Which excitation classes a density-matrix bound needs: nitric acid (HNO₃), (8e, 8o)

The model geometry is planar Cs, with these bond lengths in Å: N–O1 1.38; N–O2 1.19; N–O3 1.20; O1–H 0.97. Angles: O2–N–O1 114°, O3–N–O1 116°, H–O1–N 104°. Dihedral: O2–N–O1–H 180°. H is the Coulomb Hamiltonian of 8 electrons in the 8 natural orbitals of a ¹A′ CASSCF/cc-pVDZ solution, with 12 inner orbitals (10 a′, 2 a″) kept full. This finite model is defined by its integrals in double precision, and its lower bounds say nothing about the continuum.

Orbitals (Cs labels; main atomic weights):
1 (a′): σ(N–O3); O3 2p 47%, N 2s 34%
2 (a′): σ(N–O2); O2 2p 43%, N 2p 31%
3 (a′): σ(N–O1); O1 2p 48%, N 2p 37%
4 (a″): π(N–O2); O2 2p 67%, N 2p 28%
5 (a″): π*(N–O2, N–O3); N 2p 46%, O2 2p 30%
6 (a′): σ*(N–O1); O1 2p 32%, N 2s 30%, N 2p 16%
7 (a′): σ*(N–O2); N 2p 39%, O2 2p 28%
8 (a′): σ*(N–O3); O3 2p 36%, N 2p 33%

The determinant Φ with occupations |22220000⟩ lies at −279.4659 hartree. E is H's lowest singlet eigenvalue, in millihartree (mEh) from there, and −E will be called the correlation energy. If operators are sorted by whether each index is filled or empty in Φ, which classes tighten the lower bound?

Energy bounds are rounded outwards (lower ones down, upper ones up). The gaps and percentages that follow come from the printed numbers.

⟨H⟩ is linear in the one- and two-electron density matrices (the moments), so its minimum under conditions that every state obeys is a lower bound, here certified in interval arithmetic. The minimizing moments are called the optimum. With annihilators a, occupations n = a†a and their total N, ⟨B†B⟩ ≥ 0 for any linear combination B of monomials aa (D), a†a† (Q) or a†a (G). For aaa (T1) or a†aa (T2), the three-electron terms cancel in ⟨B†B + BB†⟩ ≥ 0. The moments are spin-invariant, and obey the sum rules ⟨X(N − 8)⟩ = ⟨XS_z⟩ = 0 for X = 1 or a†a.

Full CI (924 ¹A′ functions) gives a state Ψ with the leading weights |22220000⟩ 0.934, |22202000⟩ 0.021, |22020200⟩ 0.0078, |21211010⟩ 0.0060, |21211100⟩ 0.0037, |22111010⟩ 0.0033 and occupations 1.985, 1.974, 1.966, 1.939, 0.061, 0.034, 0.025, 0.016. Ψ proves E ≤ −139.853 and is numerically exact, so a lower bound's gap to that is its own slack. DQG gives E ≥ −156.59 in 0.4 s, a gap of 16.737 mEh, or 12% of the correlation energy.

Write o for an annihilator on the filled orbitals 1, 2, 3 and 4, and v for one on the empty 5, 6, 7 and 8. The column Φ has ⟨B†B⟩, or ⟨B†B + BB†⟩, in Φ for a monomial B on distinct spin orbitals. Moments are uncertified. Barring one class of monomials from the B of DQG gives:
class | monomials | Φ | E ≥ without it | factor on the gap
oo (D) | C(8,2) = 28 | 1 | −160.6 | ×1.24
ov (D) | 8×8 = 64 | 0 | −158.05 | ×1.09
vv (D) | C(8,2) = 28 | 0 | −160.8 | ×1.25
o†o† (Q) | C(8,2) = 28 | 0 | −160.1 | ×1.21
o†v† (Q) | 8×8 = 64 | 0 | −157.52 | ×1.06
v†v† (Q) | C(8,2) = 28 | 1 | −160.1 | ×1.21
o†o (G) | 8×8 = 64 | 0 | −215.5 | ×4.52
o†v (G) | 8×8 = 64 | 0 | −654 | ×30.7
v†o (G) | 8×8 = 64 | 1 | −652 | ×30.6
v†v (G) | 8×8 = 64 | 0 | −219.4 | ×4.75

Without vv, the optimum violates D, for example on orbitals 4 [π(N–O2)], 5 [π*(N–O2, N–O3)] and 8 [σ*(N–O3)]. Take B₁ = a₄↓a₄↑, B₂ = a₅↓a₅↑ and B₃ = a₈↓a₈↑.
rounded mean of | Ψ | optimum
B₁†B₁ = n₄↑n₄↓ | 0.9623 | 0.9586
B₂†B₂ = n₅↑n₅↓ | 0.0231 | 0.0310
B₃†B₃ = n₈↑n₈↓ | 0.0061 | 0.0077
B₁†B₂ = a†₄↑a†₄↓a₅↓a₅↑ | −0.1462 | −0.1599
B₁†B₃ = a†₄↑a†₄↓a₈↓a₈↑ | −0.0015 | −0.0137
B₂†B₃ = a†₅↑a†₅↓a₈↓a₈↑ | 0.0007 | −0.0101
For B = B₁ + 4B₂ + 4B₃, the last column gives ⟨B†B⟩ = 0.9586 + 16×0.0310 + 16×0.0077 − 8×0.1599 − 8×0.0137 − 32×0.0101 = −0.1342, against 0.2703 in Ψ.

Without o†o†, the optimum violates Q, for example on orbitals 1 [σ(N–O3)], 4 [π(N–O2)] and 5 [π*(N–O2, N–O3)]. Take B₁ = a†₅↑a†₅↓, B₂ = a†₄↑a†₄↓ and B₃ = a†₁↑a†₁↓.
rounded mean of | Ψ | optimum
B₁†B₁ = (1−n₅↑)(1−n₅↓) = 1 − n₅↑ − n₅↓ + n₅↑n₅↓ | 0.962 | 0.962
B₂†B₂ = (1−n₄↑)(1−n₄↓) = 1 − n₄↑ − n₄↓ + n₄↑n₄↓ | 0.023 | 0.022
B₃†B₃ = (1−n₁↑)(1−n₁↓) = 1 − n₁↑ − n₁↓ + n₁↑n₁↓ | 0.005 | 0.008
B₁†B₂ = a₅↓a₅↑a†₄↑a†₄↓ = a†₄↑a†₄↓a₅↓a₅↑ | −0.146 | −0.154
B₁†B₃ = a₅↓a₅↑a†₁↑a†₁↓ = a†₁↑a†₁↓a₅↓a₅↑ | −0.013 | −0.060
B₂†B₃ = a₄↓a₄↑a†₁↑a†₁↓ = a†₁↑a†₁↓a₄↓a₄↑ | 0.002 | −0.001
For B = B₁ + 4B₂ + 3B₃, the last column gives ⟨B†B⟩ = 0.962 + 16×0.022 + 9×0.008 − 8×0.154 − 6×0.060 − 24×0.001 = −0.230, against 0.177 in Ψ.

Without o†v, the optimum violates G, for example on orbitals 1 [σ(N–O3)], 4 [π(N–O2)], 5 [π*(N–O2, N–O3)] and 8 [σ*(N–O3)]. Take B₁ = a†₅↑a₄↑, B₂ = a†₄↓a₅↓ and B₃ = a†₁↑a₈↑.
rounded mean of | Ψ | optimum
B₁†B₁ = n₄↑(1−n₅↑) = n₄↑ − n₄↑n₅↑ | 0.968 | 0.926
B₂†B₂ = (1−n₄↓)n₅↓ = n₅↓ − n₄↓n₅↓ | 0.029 | 0.074
B₃†B₃ = (1−n₁↑)n₈↑ = n₈↑ − n₁↑n₈↑ | 0.006 | 0.066
B₁†B₂ = a†₄↑a₅↑a†₄↓a₅↓ = a†₄↑a†₄↓a₅↓a₅↑ | −0.146 | −0.255
B₁†B₃ = a†₄↑a₅↑a†₁↑a₈↑ = −a†₁↑a†₄↑a₈↑a₅↑ | 0.001 | 0.223
B₂†B₃ = a†₅↓a₄↓a†₁↑a₈↑ = −a†₁↑a†₅↓a₈↑a₄↓ | −0.001 | 0.001
For B = B₁ + 2B₂ − 2B₃, the last column gives ⟨B†B⟩ = 0.926 + 4×0.074 + 4×0.066 − 4×0.255 − 4×0.223 − 8×0.001 = −0.434, against 0.528 in Ψ.

Now add one three-index class to DQG. An eigenvalue is the least value of a condition's mean square over B with coefficients of norm 1, here at the DQG optimum (– if above −10⁻⁵).
class | monomials | Φ | eigenvalue | E ≥ | gap closed
ooo (T1) | C(8,3) = 56 | 1 | – | −156.59 | 0%
oov (T1) | C(8,2)×8 = 224 | 0 | −0.0054 | −150.81 | 35%
ovv (T1) | 8×C(8,2) = 224 | 0 | −0.0059 | −151.42 | 31%
vvv (T1) | C(8,3) = 56 | 1 | – | −156.59 | 0%
o†oo (T2) | 8×C(8,2) = 224 | 0 | −0.0029 | −156.26 | 2.0%
o†ov (T2) | 8×8×8 = 512 | 0 | −0.0054 | −150.54 | 36%
o†vv (T2) | 8×C(8,2) = 224 | 1 | – | −156.59 | 0%
v†oo (T2) | 8×C(8,2) = 224 | 1 | – | −156.59 | 0%
v†ov (T2) | 8×8×8 = 512 | 0 | −0.0052 | −151.38 | 31%
v†vv (T2) | 8×C(8,2) = 224 | 0 | −0.00082 | −156.57 | 0.1%

Within o†ov, the DQG optimum violates T2, for example on orbitals 1 [σ(N–O3)], 4 [π(N–O2)] and 8 [σ*(N–O3)]. For B = a†₄↓a₈↑a₁↑ (braces are anticommutators), {B†, B} = n₁↑(1−n₄↓)n₈↑ + (1−n₁↑)n₄↓(1−n₈↑) = n₄↓ − n₁↑n₄↓ + n₁↑n₈↑ − n₄↓n₈↑ has the mean 0.0016 in Ψ, but −0.0012 in that optimum. Alone, this inequality gives E ≥ −156.56, closing 0.2% of the gap.

Two classes in the same B also bring their cross terms. The best six of the 21 pairs within T1 or T2:
pair | their separate shares | E ≥ | gap closed
oov with vvv | 35% and 0% | −147.10 | 57%
ooo with ovv | 0% and 31% | −147.71 | 53%
o†vv with v†ov | 0% and 31% | −147.76 | 53%
o†ov with v†oo | 36% and 0% | −147.84 | 52%
o†oo with v†ov | 2.0% and 31% | −147.86 | 52%
o†ov with v†vv | 36% and 0.1% | −147.95 | 52%

Across oov and vvv, the DQG optimum violates T1, for example on orbitals 1 [σ(N–O3)], 4 [π(N–O2)], 5 [π*(N–O2, N–O3)] and 6 [σ*(N–O1)]. Take B₁ = a₆↑a₅↓a₅↑ and B₂ = a₅↑a₄↑a₁↓.
rounded mean of | Ψ | DQG
{B₁†, B₁} = n₅↑n₅↓n₆↑ + (1−n₅↑)(1−n₅↓)(1−n₆↑) = 1 − n₅↑ − n₅↓ − n₆↑ + n₅↑n₅↓ + n₅↑n₆↑ + n₅↓n₆↑ | 0.9486 | 0.9558
{B₂†, B₂} = n₁↓n₄↑n₅↑ + (1−n₁↓)(1−n₄↑)(1−n₅↑) | 0.0013 | −0.0002
{B₁†, B₂} = [n₅↑ + (1−n₅↑)]a†₅↓a†₆↑a₄↑a₁↓ = a†₅↓a†₆↑a₄↑a₁↓ | −0.0111 | −0.0290
The last column's −0.0002 for B₂ is already impossible, and the cross term makes it worse. For B = B₁ + 20B₂, ⟨B†B + BB†⟩ = 0.9558 − 400×0.0002 − 40×0.0290 = −0.2842, against 1.0246 in Ψ. Alone, this 2×2 block gives E ≥ −156.55, closing 0.2% of the gap.

Across ooo and ovv, the DQG optimum violates T1, for example on orbitals 1 [σ(N–O3)], 3 [σ(N–O1)], 6 [σ*(N–O1)] and 7 [σ*(N–O2)]. Take B₁ = a₃↑a₁↓a₁↑, B₂ = a₇↓a₇↑a₃↑ and B₃ = a₇↓a₆↑a₃↑.
rounded mean of | Ψ | DQG
{B₁†, B₁} = n₁↑n₁↓n₃↑ + (1−n₁↑)(1−n₁↓)(1−n₃↑) = 1 − n₁↑ − n₁↓ − n₃↑ + n₁↑n₁↓ + n₁↑n₃↑ + n₁↓n₃↑ | 0.9737 | 0.9803
{B₂†, B₂} = n₃↑n₇↑n₇↓ + (1−n₃↑)(1−n₇↑)(1−n₇↓) | 0.0116 | 0.0090
{B₃†, B₃} = n₃↑n₆↑n₇↓ + (1−n₃↑)(1−n₆↑)(1−n₇↓) | 0.0052 | 0.0029
{B₁†, B₂} = [n₃↑ + (1−n₃↑)]a†₁↑a†₁↓a₇↓a₇↑ = a†₁↑a†₁↓a₇↓a₇↑ | −0.0123 | −0.0416
{B₁†, B₃} = [n₃↑ + (1−n₃↑)]a†₁↑a†₁↓a₇↓a₆↑ = a†₁↑a†₁↓a₇↓a₆↑ | 0.0002 | 0.0224
{B₂†, B₃} = [n₃↑n₇↓ − (1−n₃↑)(1−n₇↓)]a†₇↑a₆↑ = −(1 − n₃↑ − n₇↓)a†₇↑a₆↑ | 0.0054 | 0.0045
For B = B₁ + 9B₂ − 14B₃, the last column gives ⟨B†B + BB†⟩ = 0.9803 + 81×0.0090 + 196×0.0029 − 18×0.0416 − 28×0.0224 − 252×0.0045 = −0.2323, against 1.3447 in Ψ. Alone, this 3×3 block gives E ≥ −156.52, closing 0.4% of the gap.

From the best pair, classes are added according to the eigenvalue that they expose at the last optimum.
added | eigenvalue | spin-adapted operators | E ≥ | gap over −E | DQG gap closed | seconds
oov, vvv | −0.0072 | 112 | −147.10 | 5.2% | 57% | 0.5
ovv | −0.0031 | 200 | −145.02 | 3.7% | 69% | 0.8
ooo | −0.00075 | 224 | −144.29 | 3.2% | 73% | 0.9
o†ov | −0.00029 | 416 | −144.24 | 3.1% | 74% | 1.3
v†oo | −0.00071 | 504 | −143.81 | 2.8% | 76% | 1.3
v†vv | −0.00070 | 592 | −142.74 | 2.1% | 83% | 1.8
v†ov | −0.00031 | 784 | −141.808 | 1.4% | 88% | 3.6
o†oo | −0.00031 | 872 | −140.992 | 0.81% | 93% | 4.8
o†vv | −0.00016 | 960 | −140.354 | 0.36% | 97% | 6.8

With 12% of the operators, oov and vvv bring 58% of what all of T1 and T2 bring.